The order of the low levels of FC¹³⁺ at R = 0.4 bohr

Two electrons move in the continuum around fixed nuclei: F and C are a distance R apart, where R = 0.4. In atomic units Ĥ = h₁ + h₂ + 1/r₁₂, with h = −∇²/2 − 9/r_F − 6/r_C. Energies omit the nuclear repulsion, 54/0.4 = 135. The point group is C∞v, of whose rotations about the z axis only multiples of 45° are used to sort the states. Levels are numbered 1¹Σ⁺, 2¹Σ⁺, … in each sector. How much of their order can be proved?

Bounds are rounded outwards (lower ones down, upper ones up). Gaps come from the printed numbers.

The states of h below −8.8 are counted by the eigenvalues above 1 of its Birman–Schwinger kernel. Expanding that in 1300 Sturmians, with a bound on the rest, shows that eigenvalue number 15 is at most 0.951, so there are only 14: 6×σ + 3×π + δ. Gaussian orbitals |i⟩ approximate those, and 3×σ + 2×π more allow for correlation. Bounds on their residuals prove h ≥ Σ eᵢ|i⟩⟨i| − 8.8(1 − P), where P projects on all 21. These are the main ones used below, with their radius about the centre of charge, their mean inverse distance from each kind of centre (which shows where they sit) and their e:

orbital | √⟨r²⟩ | ⟨1/r_F⟩ | ⟨1/r_C⟩ | e
1σ | 0.235 | 8.60 | 2.92 | −56.308
2σ | 0.335 | 3.39 | 6.31 | −36.463
1π | 0.472 | 2.67 | 2.30 | −22.014
3σ | 0.646 | 2.49 | 1.63 | −18.646
4σ | 0.63 | 2.18 | 2.27 | −14.416

Without repulsion a configuration has its bare energy, the sum of its e. A state with an electron outside P is only known to lie above −56.308 − 8.8 = −65.108, a ceiling on every bound from these orbitals. Bazley's projection restores part of the repulsion: by Cauchy–Schwarz, 1/r₁₂ is at least the operator that is (Q r₁₂ Q)⁻¹ on a set Q of configurations and 0 elsewhere, so that replacement lowers every level. Here Q holds all 441 products, and the true Ĥ in the same space gives upper bounds (7.2 s). Each gap is relative to the level's distance below the one-electron ion at −56.306.

level | leading configuration (uncertified) | its bare energy | lower | upper | gap
1¹Σ⁺ | (1σ)² over 99% | −56.308 − 56.308 = −112.616 | −107.926 | −107.426 | 0.98%
1³Σ⁺ | 1σ 2σ over 99% | −56.308 − 36.463 = −92.771 | −90.374 | −90.327 | 0.14%
2¹Σ⁺ | 1σ 2σ 99% | −56.308 − 36.463 = −92.771 | −89.512 | −89.224 | 0.87%
1³Π | 1σ 1π over 99% | −56.308 − 22.014 = −78.322 | −76.073 | −76.001 | 0.37%
1¹Π | 1σ 1π 99% | −56.308 − 22.014 = −78.322 | −75.786 | −75.603 | 0.95%
2³Σ⁺ | 1σ 3σ over 99% | −56.308 − 18.646 = −74.954 | −73.076 | −73.035 | 0.25%
3¹Σ⁺ | 1σ 3σ 98% | −56.308 − 18.646 = −74.954 | −72.822 | −72.683 | 0.85%
4¹Σ⁺ | (2σ)² 81% | −36.463 − 36.463 = −72.926 | −69.536 | −69.221 | 2.4%
3³Σ⁺ | 1σ 4σ 58% | −56.308 − 14.416 = −70.724 | −68.982 | −68.867 | 0.92%

The same calculation puts every other level at −68.810 or above, so exactly 4·1 + 1·2 + 3·3 + 1·6 = 21 states lie lower, counting each level's spin and spatial degeneracy. The proved order is 1¹Σ⁺ < 1³Σ⁺ < 2¹Σ⁺ < 1³Π < 1¹Π < 2³Σ⁺ < 3¹Σ⁺ < 4¹Σ⁺ < 3³Σ⁺.

Separate Temple–Lehmann bounds with correlated Gaussians narrow 1¹Σ⁺ to [−107.4414560, −107.4413700], 1³Σ⁺ to [−90.330360, −90.330151], 2¹Σ⁺ to [−89.23734, −89.23668] and 1³Π to [−76.00938, −76.00783].

Where one configuration makes up at least half of both a triplet and a singlet of the same symmetry, the best of these enclosures test Hund's rule. The means are those of the pure configuration in each spin:

configuration | levels | ⟨r₁₂⟩ | ⟨1/r₁₂⟩ | singlet − triplet | lower level
1σ 2σ | 1³Σ⁺, 2¹Σ⁺ | 0.461, 0.386 | 2.45, 3.58 | [1.092811, 1.093680] | triplet
1σ 1π | 1³Π, 1¹Π | 0.502, 0.461 | 2.35, 2.81 | [0.22183, 0.40638] | triplet
1σ 3σ | 2³Σ⁺, 3¹Σ⁺ | 0.605, 0.590 | 1.95, 2.36 | [0.213, 0.393] | triplet